Free energy of a mixed-spin Heisenberg cluster of six sites

Quantum spins a, d of size 5/2 and b, c, e, f of size 1 have H = ΣJ S·S′ = a·b + a·f + c·d + d·e − (b·c + b·e + c·f + e·f). With ħ and Boltzmann's constant 1, bound F = −T ln Z at T = 4.

Bounds are rounded outwards (lower ones down, upper ones up), and the gaps between them come from the printed numbers.

There are 6² × 3⁴ = 2916 states. With X = S(S + 1) = 35/4 and 2, the means mₙ of Hⁿ over them are m₁ = 0, m₂ = ΣJ²XX′/3 = (4×2×(35/4) + 4×2²)/3 = 86/3 and, with no triangles, m₃ = −ΣJ³XX′/6 = −(4×2×(35/4) − 4×2²)/6 = −9. Exact integer traces give the next ones as 43717/18, −234515/108, 70302307/216, −709822589/1296.

Adding angular momenta, a·(b + f) ≥ −7, −c·(b + f) ≥ −2, −e·(b + f) ≥ −2 and d·(c + e) ≥ −7, so H ≥ −18. Likewise a·(b + f) ≤ 5, −c·(b + f) ≤ 3, −e·(b + f) ≤ 3 and d·(c + e) ≤ 5, so H ≤ 16.

Z/2916 is the mean over the spectrum of φ(x) = exp(−(1/4)x), whose derivatives alternate in sign. A Gauss, Radau or Lobatto rule replaces the spectrum by a few weighted nodes with the same first K moments. It fixes none, one or both of those two ends as nodes, and the others are the roots of an orthogonal polynomial. By Hermite's remainder it overestimates Z if it has a node at −18, and otherwise underestimates it.
K = 2: Radau gives (43/529) φ(−18) + (486/529) φ(43/27) ≈ 7.317 + 0.617, so F ≥ −40.197.
   Radau gives (384/427) φ(−43/24) + (43/427) φ(16) ≈ 1.40744 + 0.00184, so F ≤ −33.284.
K = 3: Lobatto gives 0.042407 φ(−18) + 0.8994 φ(−145/778) + 0.05819 φ(16) ≈ 3.8174 + 0.9423 + 0.0011, so F ≥ −38.154.
   Gauss, from the roots of 258x² + 81x − 7396, gives 0.4853 φ(−5.513) + 0.5147 φ(5.199) ≈ 1.926 + 0.140, so F ≤ −34.814.
K = 4: Radau, from the roots of 224214x² − 709209x − 5185880, gives 0.015476 φ(−18) + 0.61853 φ(−3.4811) + 0.3660 φ(6.644) ≈ 1.3931 + 1.4768 + 0.0695, so F ≥ −36.225.
   Radau, from the roots of 89922x² + 374721x − 1956970, gives 0.32523 φ(−7.193) + 0.65183 φ(3.026) + 0.022943 φ(16) ≈ 1.964 + 0.306 + 0.0004, so F ≤ −35.191.
K = 5: Lobatto, from the roots of x² + 0.71768x − 22.406, gives 0.009027 φ(−18) + 0.45916 φ(−5.1059) + 0.5169 φ(4.388) + 0.01491 φ(16) ≈ 0.8126 + 1.6456 + 0.1726 + 0.0003, so F ≥ −35.782.
   Gauss, from the roots of x³ + 0.71748x² − 84.498x − 11.568, gives 0.15944 φ(−9.4915) + 0.6606 φ(−0.1368) + 0.1800 φ(8.911) ≈ 1.7105 + 0.6836 + 0.0194, so F ≤ −35.436.
K = 6: Radau, from the roots of x³ − 4.5277x² − 67.907x + 109.75, gives 0.0048677 φ(−18) + 0.27649 φ(−7.1386) + 0.60599 φ(1.5144) + 0.11265 φ(10.152) ≈ 0.438 + 1.647 + 0.415 + 0.009, so F ≥ −35.592.
   Radau, from the roots of x³ + 6.6184x² − 59.907x − 139.99, gives 0.093316 φ(−10.928) + 0.57517 φ(−2.0229) + 0.3228 φ(6.333) + 0.008683 φ(16) ≈ 1.4337 + 0.9537 + 0.0663 + 0.0002, so F ≤ −35.502.

Twenty traces took 5 s. Gaps are relative to −T ln 2916 − F, which is 3.63 at the last row's midpoint, and K = 11 is skipped.
K | F ≥ | F ≤ | gap
6 | −35.592 | −35.502 | 2.5%
7 | −35.553 | −35.529 | 0.66%
8 | −35.5400 | −35.5349 | 0.14%
9 | −35.5378 | −35.5367 | 0.030%
10 | −35.53718 | −35.53699 | 0.0052%
12 | −35.5370810 | −35.5370763 | 0.00013%
13 | −35.53707900 | −35.53707830 | 1.9×10⁻⁵%
For the lower bound at K = 6, the floor −16.78 from a certified diagonalization gives −35.579.

The susceptibility has χT = tr M²e^(−H/T)/Z, with M = ΣSᶻ. The same rules bound that trace, on the spectrum weighted by M², and it is divided by the opposite bound on Z. The mean of M² over all states is ΣX/3 = 17/2, that of M²H is (2/9)ΣJXX′ = 12, and higher powers of H give 5609/27, 33863/54, 1517261/108, 104423783/1944. With K = 12:
T | F ≥ | F ≤ | χT ≥ | χT ≤
16 | −128.549 | −128.548 | 7.693 | 7.694
8 | −65.635 | −65.634 | 6.822 | 6.823
4 | −35.538 | −35.537 | 5.141 | 5.142
2 | −22.832 | −22.827 | 2.85 | 2.87
1 | −18.83 | −18.59 | 1.08 | 2.00